7 repelling beads joined by 11 springs

Classical beads a to g move in three dimensions. Each of the springs ab, ac, ag, bc, bd, bg, cd, cg, de, ef, fg has the energy r²/2, and each of the 21 pairs of beads adds 1/r, r being their distance. Springs can cross. Enclose the lowest energy E₀.

Bounds are rounded outwards (lower ones down, upper ones up), the best c down, and energies in other dimensions up. Gaps come from the printed bounds.

For any w > 0, 1/r ≥ m(w) − wr²/2 with m = (3/2)w^(1/3), and equality at w = 1/r³. Giving each pair a weight w leaves Σ m(w) plus a quadratic form in the positions, with the matrix Ω = L − L(w), where L is the springs' graph Laplacian and L(w) that of the weights. So Ω ⪰ 0 proves E₀ ≥ Σ m(w).

Equal weights. The degrees are 3, 4, 4, 3, 2, 2, 4, and det(λ − L) = λ(λ − 5)(λ⁵ − 17λ⁴ + 109λ³ − 325λ² + 443λ − 217). Its lowest nonzero root, 1.1301, must cover the eigenvalue 7w of L(w), so w = 0.1614 (rounded down) and E₀ ≥ 17.15.

Paths. There are 11, 9, 1 pairs at graph distances D = 1, 2, 3. Try w = c/D³. By Cauchy–Schwarz a pair's r² is at most D times the sum of r² along a shortest path, so it loads each spring there by c/D², shared equally among such paths. The loads, divided by c, are
fg: 1 + 4/4 + (1/3)/9 = 2.037
de: 1 + 3/4 + (2/3)/9 = 1.8241
bd cd ef: 1 + 2/4 + (1/3)/9 = 1.537
bg cg: 1 + (3/2)/4 = 1.375
ag: 1 + 1/4 + (1/3)/9 = 1.287
ab ac: 1 + (1/2)/4 + (1/3)/9 = 1.162
bc: 1
Loads up to 1 keep Ω ⪰ 0, so c ≈ 0.4909. The unrounded c gives m ≈ 1.1833, 0.5916, 0.3944 and E₀ ≥ 18.73. Testing Ω directly allows c = 0.6349, for 20.41.

Free weights. E is convex in the Gram matrix of the beads, so its minimum in 6 dimensions is easy to find, and its unrounded distances give the best w, here rounded down.
pairs | D | r | w | m
ab ac | 1 | 1.058 | 0.843 | 1.41699
ag | 1 | 1.096 | 0.759 | 1.36827
bc | 1 | 0.911 | 1.32 | 1.64544
bd cd | 1 | 1.201 | 0.577 | 1.24877
bg cg | 1 | 1.110 | 0.73 | 1.35062
de | 1 | 1.280 | 0.476 | 1.17119
ef | 1 | 1.183 | 0.604 | 1.26795
fg | 1 | 1.361 | 0.396 | 1.10151
ad | 2 | 2.053 | 0.115 | 0.72944
af | 2 | 2.451 | 0.0678 | 0.61165
be ce | 2 | 2.160 | 0.0992 | 0.69438
bf cf | 2 | 2.096 | 0.108 | 0.71433
df | 2 | 1.836 | 0.161 | 0.81602
dg | 2 | 1.618 | 0.236 | 0.92696
eg | 2 | 1.986 | 0.127 | 0.75398
ae | 3 | 2.881 | 0.0418 | 0.52058
Ω has the diagonal 0.33, 0.323, 0.323, 0.858, 0.553, 0.555, 1.022, and exact elimination finds only the positive pivots 0.330, 0.248, 0.006, 0.268, 0.005, 0.006. So E₀ ≥ 21.7631. Weights of 14 digits (<0.01 s) give 21.772610, and with the best of 150 descents in 3D,
21.772610 ≤ E₀ ≤ 21.772611.

Relative to the upper bound, the gap is 21% with equal weights, 14% with paths, 6.3% with the best c and under 0.0001% with free weights. The relaxed optimum spans 3 dimensions (numerically), with Σx² = 6.10, 2.21, 0.415 along its principal axes. The best energies found in 1D (25.4667) and in 2D (22.1530) obey the same bound.